Ground-state energy of soft matter in 3 dimensions with the harmonic contact repulsion max(0, 1 − r/3)²

Identical classical particles lie in 3 dimensions at mean density 1, with the pair energy v(r) = max(0, 1 − r/3)². They may coincide. Bound e₀, the infimum of the energy per particle e over all periodic configurations, with any cell and any number of particles in it.

Bounds are rounded outwards (lower ones down, upper ones up). Unless stated otherwise, gaps come from the printed bounds, and shares of the gap are rounded so that they add up.

Poisson summation gives, for any smooth and rapidly falling radial h,
e = [ĥ(0) − h(0)]/2 + ½ Σ n (v − h)(r) + ½ Σ m ĥ(k),
where n is the mean number of partners at distance r, m ≥ 0 is the Bragg intensity at |k| > 0 (1 for each reciprocal vector of a lattice), and transforms use exp(−2πik·x). The first term is Cohn and Kumar's bound if h ≤ v and ĥ ≥ 0. Numerically v̂(0) = 11.3097, and v̂ stays above −10⁻⁵ up to k = 4.

The best trial crystal from a wider scan, and four of its rivals, with each pair on a site costing v(0) = 1. Both v and e use the unrounded r, and e covers all shells, with the tail bounded.
crystal | per site | first three r (n) on other sites | v(r) | e, at most
simple hexagonal (c/a = 1.2) | 1 | 0.987 (6), 1.185 (2), 1.542 (12) | 0.450, 0.366, 0.236 | 5.2242
ideal hcp | 1 | 1.122 (12), 1.587 (6), 1.833 (2) | 0.392, 0.222, 0.151 | 5.2250
bcc | 1 | 1.091 (8), 1.26 (6), 1.782 (12) | 0.405, 0.336, 0.165 | 5.2285
simple cubic | 2 | 1.26 (12), 1.782 (24), 2.182 (16) | 0.336, 0.165, 0.0743 | 5.335
bcc | 2 | 1.375 (16), 1.587 (12), 2.245 (24) | 0.294, 0.222, 0.0633 | 5.355

A certificate of degree 3. With x = 0.5πr² and y = πk²/0.5, the transform takes x, x², x³ times e⁻ˣ to 1.5 − y, 3.75 − 5y + y², 13.125 − 26.25y + 10.5y² − y³ times 0.5^(−3/2) e⁻ʸ. So
h = (0.924 − 0.109x + 0.435x² − 0.0329x³) e⁻ˣ has
ĥ = 0.5^(−3/2) (1.9599375 − 1.202375y + 0.08955y² + 0.0329y³) e⁻ʸ.
Interval arithmetic proves h ≤ v and ĥ ≥ 0. It's nearly tight at r = 0.21 (v = 0.8649, h = 0.8571), r = 3 (v = 0, h = −4.810×10⁻⁶) and k = 0.64 (ĥ = 0.0042). With ĥ(0) = 5.5435 it gives e₀ ≥ 2.3.

Higher degrees, verified in the same way, with the best of five widths. Gaps are relative to the correlation energy, 0.4307, by which the upper bound undercuts the 5.6549 of uncorrelated particles. The shells (uncertified) are the first with a weight over 0.001 in the relaxed optimum, the cheapest n, m ≥ 0 that obey Poisson's formula to that degree. No configuration need have them.
degree | x/πr² | r (n) | k (m) | lower bound | gap | seconds (for that width)
3 | 0.5 | 0.206 (5.53), 3 (15483) | 0.645 (16.2) | 2.39 | 658% | 0.05
7 | 0.5 | 0.87 (4.04), 1.454 (18.3), 2.095 (36.3) | 0.841 (3.15), 1.22 (6.08) | 5.117 | 25% | 0.05
15 | 0.5 | 1.132 (12.8), 1.574 (2.19), 1.92 (29.6) | 0.823 (0.16), 1.15 (13.3) | 5.2027 | 5.0% | 0.07
27 | 1 | 1.129 (12.6), 1.522 (1.86), 1.887 (23.2) | 0.825 (0.18), 1.15 (13.3) | 5.2095 | 3.4% | 0.2
41 | 0.8 | 1.13 (12.6), 1.562 (2.28), 1.905 (26.5) | 0.825 (0.18), 1.15 (13.3) | 5.2097 | 3.4% | 0.3
So 5.2097 ≤ e₀ ≤ 5.2242.

The gap, from unrounded values, shell by shell in the best trial state:
shell | n or m | share of gap
r = 0.987 | 6 | 7.1%
r = 1.185 | 2 | 0.1%
r = 1.542 | 12 | under 0.1%
k = 0.844 | 2 | 4.9%
k = 1.17 | 6 | 3.8%
k = 1.442 | 12 | 27.0%
Farther shells supply 57.1%.

The last h also proves e₀ ≥ 5.62726ρ − 0.41756 at every density ρ.